Two qubits with antisymmetric exchange, and one mode with bond coupling

With Pauli matrices X, Y, Z and an untruncated oscillator a, in units of a's quantum,
H = 0.5(Z₁ + Z₂) + 0.25(X₁Z₂ − Z₁X₂) + a†a + 0.2(X₁Z₂ − Z₁X₂)(a + a†).
Bound the ground energy E from below, by sums of squares and by constraints on the ground state's moments.

Bounds are rounded outwards (lower ones down, upper ones up). Gaps and percentages come from the printed numbers.

H is real. A Ritz state with up to 6 quanta gives E ≤ −1.18550486, which is S ≈ 0.0675 below the uncoupled level at −1.118. Dropping the square A†A with A = 0.2(X₁Z₂ − Z₁X₂) + a leaves −0.08 + 0.5(Z₁ + Z₂) + 0.25(X₁Z₂ − Z₁X₂) + 0.08Y₁Y₂, so E ≥ −1.2177, a gap of 0.48 S.

Any other squares A†A may be dropped too, if what remains acts on the qubits alone. Letting A combine a, a† and qubit operators of the same symmetry gives −1.18582, closing 99% of that gap. Further terms in A, the best pair first, with the runners-up in brackets:
Y₁Y₂a and Y₁Y₂a†: −1.185516, 99.97% closed (in their place, the pair with Z₁Z₂a would reach about −1.185602 and that with Z₁a −1.185618).

Allowing every A that is linear in the oscillator is the same as minimizing ⟨H⟩ over moments of degree 2 with all ⟨A†A⟩ ≥ 0, and gives −1.18550497. An eigenstate also has ⟨[H, O]⟩ = 0.
A ground state has ⟨O†[H, O]⟩ ≥ 0 as well, since O cannot lower its energy. One case limits the fourth moment:
O = a²: ⟨0.4(X₁Z₂a†²a − Z₁X₂a†²a) + 2a†²a²⟩ ≤ 0.

In the table O runs over the products whose commutator fits the degree, and ⟨Oᵢ†[H, Oⱼ]⟩ is a positive matrix. A row keeps the bound from a subset of its constraints if that came out higher.
constraints | moments | lower bound | gap/S | time
degree 2: squares | 51 | −1.18550497 | 1.6e-6 | 10 ms
and [H, O] | 51 | −1.18550490 | 5.9e-7 | 20 ms
and O†[H, O] | 51 | −1.18550490* | 5.9e-7 | 50 ms
degree 4: squares alone | 125 | −1.18550497 | 1.6e-6 | 40 ms
and O†[H, O] for O = a² | 125 | −1.18550488 | 3.0e-7 | 40 ms
and [H, O] | 125 | −1.18550488* | 3.0e-7 | 50 ms
and O†[H, O] | 125 | −1.18550487* | 1.5e-7 | 0.1 s
*Proved, but the solver was too inaccurate to tell whether these constraints give more.
Squares of degree 4 alone gain nothing, as their quartic terms cannot cancel. The solver's residuals are bounded with the ground state's ‖aᵏψ‖ ≤ 0.4ᵏ, which follows from taking those powers for O. Maximizing ⟨H⟩ under the last row's constraints gives E ≤ −1.1855048 with no trial state.

With ⟨H⟩ held below the Ritz bound, the sixth row encloses these moments of the equal mixture of ground states:
moment | first row's optimum (uncertified) | proved
⟨Z₁⟩ | −0.836 | [−0.8360, −0.8359]
⟨Z₂⟩ | −0.836 | [−0.8360, −0.8359]
⟨X₁Z₂⟩ | −0.524 | [−0.5236, −0.5235]
⟨Z₁X₂⟩ | 0.524 | [0.5235, 0.5236]
⟨X₁Z₂a⟩ | −0.182 | [−0.1825, −0.1824]
⟨Z₁X₂a⟩ | 0.182 | [0.1824, 0.1825]
⟨a²⟩ | 0.073 | [0.0729, 0.0730]
⟨a†a⟩ | 0.058 | [0.0581, 0.0582]